The least kinetic energy at given moments

(a) A state of a particle on the line has ⟨y⟩ = 51/26, ⟨y²⟩ = 129/26, ⟨y³⟩ = 795/52 and ⟨y⁴⟩ = 720/13, where y = e^(−x). Bound the least possible value T of ‖∇ψ‖² for such a state, with ‖ψ‖ = 1.
(b) As in (a), with ⟨y⟩ = 43/17, ⟨y²⟩ = 265/34, ⟨y³⟩ = 480/17 and ⟨y⁴⟩ = 1995/17.

Bounds are rounded outwards (lower ones down, upper ones up). Gaps and percentages come from the rounded numbers as printed.

(a) Every real W(x) gives T ≥ ⟨W′ − W²⟩. For W = ΣaᵢWᵢ that is a·b − a·Ma, with bᵢ = ⟨Wᵢ′⟩ and Mᵢⱼ = ⟨WᵢWⱼ⟩, and it is largest at Ma = b/2.

Take W₁ = 1:
  b₁ = 0
  M₁₁ = 1
That gains nothing.

Add W₂ = y:
  b₂ = ⟨−y⟩ = −51/26
  M₁₂ = ⟨y⟩ = 51/26
  M₂₂ = ⟨y²⟩ = 129/26
The best field is W = 867/502 − 221y/251, so T ≥ (−(221/251)·(−51/26))/2 = 867/1004 > 0.863545.

Add W₃ = y²:
  b₃ = ⟨−2y²⟩ = −129/13
  M₁₃ = ⟨y²⟩ = 129/26
  M₂₃ = ⟨y³⟩ = 795/52
  M₃₃ = ⟨y⁴⟩ = 720/13
The best field is W = −302y²/13283 − 10189y/13283 + 42969/26566, so T ≥ (−(10189/13283)·(−51/26) − (302/13283)·(−129/13))/2 > 0.865124.

The given moments are those of ψ = (1 + y/2)φ with φ = y^(3/2) e^(−y), as follows from ⟨yⁿ⁺¹⟩/⟨yⁿ⟩ = (n + 3)/2 under φ². In those averages
  norm = ⟨y²/4 + y + 1⟩ = 3/4 + 3/2 + 1 = 13/4
  kinetic = ⟨y⁴/4 − y³/4 − 23y²/16 + 3y/4 + 9/4⟩ = 45/8 − 15/8 − 69/16 + 9/8 + 9/4 = 45/16
so T ≤ (45/16)/(13/4) = 45/52 < 0.865385.

So 0.865124 ≤ T ≤ 0.865385, a gap of 0.030% of the upper bound. The successive lower bounds 0.863545 and 0.865124 reach 99.79% and 99.970% of it.

(b) Take W₁ = 1:
  b₁ = 0
  M₁₁ = 1
That gains nothing.

Add W₂ = y:
  b₂ = ⟨−y⟩ = −43/17
  M₁₂ = ⟨y⟩ = 43/17
  M₂₂ = ⟨y²⟩ = 265/34
The best field is W = 1849/807 − 731y/807, so T ≥ (−(731/807)·(−43/17))/2 = 1849/1614 > 1.145600.

Add W₃ = y²:
  b₃ = ⟨−2y²⟩ = −265/17
  M₁₃ = ⟨y²⟩ = 265/34
  M₂₃ = ⟨y³⟩ = 480/17
  M₃₃ = ⟨y⁴⟩ = 1995/17
The best field is W = −832y²/50527 − 40691y/50527 + 109409/50527, so T ≥ (−(40691/50527)·(−43/17) − (832/50527)·(−265/17))/2 > 1.146849.

The given moments are those of ψ = (1 + y/2)φ with φ = y² e^(−y), as follows from ⟨yⁿ⁺¹⟩/⟨yⁿ⟩ = (n + 4)/2 under φ². In those averages
  norm = ⟨y²/4 + y + 1⟩ = 5/4 + 2 + 1 = 17/4
  kinetic = ⟨y⁴/4 − y³/2 − 7y²/4 + 2y + 4⟩ = 105/8 − 15/2 − 35/4 + 4 + 4 = 39/8
so T ≤ (39/8)/(17/4) = 39/34 < 1.147059.

So 1.146849 ≤ T ≤ 1.147059, a gap of 0.018% of the upper bound. The successive lower bounds 1.145600 and 1.146849 reach 99.87% and 99.982% of it.